The transverse-field Ising model on a cube, at Γ = 2

With Pauli matrices on 8 sites, H = C − Γ Σ Xᵢ and C = Σ J ZᵢZⱼ over 12 bonds:
J = 2 on 1–2, 3–4, 5–6, 7–8
J = 1 on 1–4, 1–6, 2–3, 2–7, 3–8, 4–5, 5–8, 6–7
Bound the lowest energy E₀.

Bounds are rounded outwards (lower ones down, upper ones up), and the values g(b) are rounded down before they are summed. Errors come from the printed bounds.

C is least, −16, in 2 configurations, such as {1,3,5,7} down. So −16 − 8×2 = −32 ≤ E₀ ≤ −16. Give each site half of its bonds' energy, of size at most ½Σ|J|. Xᵢ anticommutes with that, so E₀ ≥ −8×√(2² + 2²) ≥ −22.628.

No off-diagonal element is positive, so E₀ ≥ min Hψ/ψ over configurations, for any ψ > 0 (Barta). Take ψ = r^(C/2) with r = 0.803. If flipping site i raises C by 2bᵢ, then Hψ/ψ = Σ g(bᵢ) with g(b) = −b/2 − 2×0.803ᵇ, which is at least −2.832 at b = 4, −2.29 at 2, −2 at 0, −2.102 at −2, −2.811 at −4. The worst configuration at each value of C:
C | configurations | down spins of the worst | Hψ/ψ
−16 | 2 | {1,3,5,7} | 8g(4) ≥ −22.656
−8 | 26 | {1,3,5} | 4g(4) + 2g(2) + g(0) + g(−4) ≥ −20.719
−4 | 56 | {1,2,3,5} | 2g(4) + 2g(2) + 2g(0) + 2g(−2) ≥ −18.448
0 | 88 | {1,3} | 2g(4) + 2g(2) + 2g(−2) + 2g(−4) ≥ −20.07
4 | 56 | {2,3} | 2g(2) + 2g(0) + 2g(−2) + 2g(−4) ≥ −18.406
8 | 26 | {1} | g(4) + g(0) + 2g(−2) + 4g(−4) ≥ −20.28
16 | 2 | {} | 8g(−4) ≥ −22.488
So Barta's bound is E₀ ≥ −22.656.

The eigenvector certifies −20.30904 ≤ E₀ ≤ −20.30903. It has mean X ≈ 0.59, and weight ≈ 0.49 on the 2 minima of C. Optimized Barta and Rayleigh bounds, with sizes counted after symmetry, and errors from that upper end relative to the 4.30903 that it gains below −16:
  log ψ ∝ C (1 parameter): −22.628 (54%) and −19.846 (11%)
  a weight per bond (3 parameters): −22.628 (54%) and −19.964 (8.0%)
  + ZᵢZⱼ at distance 2 (5 parameters): −20.984 (16%) and −20.237 (1.7%)
  + all ZᵢZⱼ (6 parameters): −20.732 (9.8%) and −20.261 (1.1%)
  + any function of each bᵢ (7 parameters): −20.520 (4.9%) and −20.290 (0.44%)
Minimizing ⟨H⟩ subject only to ⟨O†O⟩ ≥ 0 needs no enumeration. It gives −20.792 (11%; 19 moments) with O spanned by 1 and single Paulis, −20.792 (11%; 36 moments) with bond ZZ too and −20.370 (1.4%; 187 moments, 0.1 s) with all bond strings.

The two simple lower bounds at other fields, each retuned:
Γ | anticommutation ≥ | r | Barta ≥ | E₀ ≤
0.25 | −16.13 | 0.5 | −16.13 | −16.06
1 | −17.89 | 0.697 | −17.90 | −17.01
3 | −28.85 | 0.8553 | −28.85 | −26.33
10 | −81.59 | 0.9516 | −81.61 | −80.60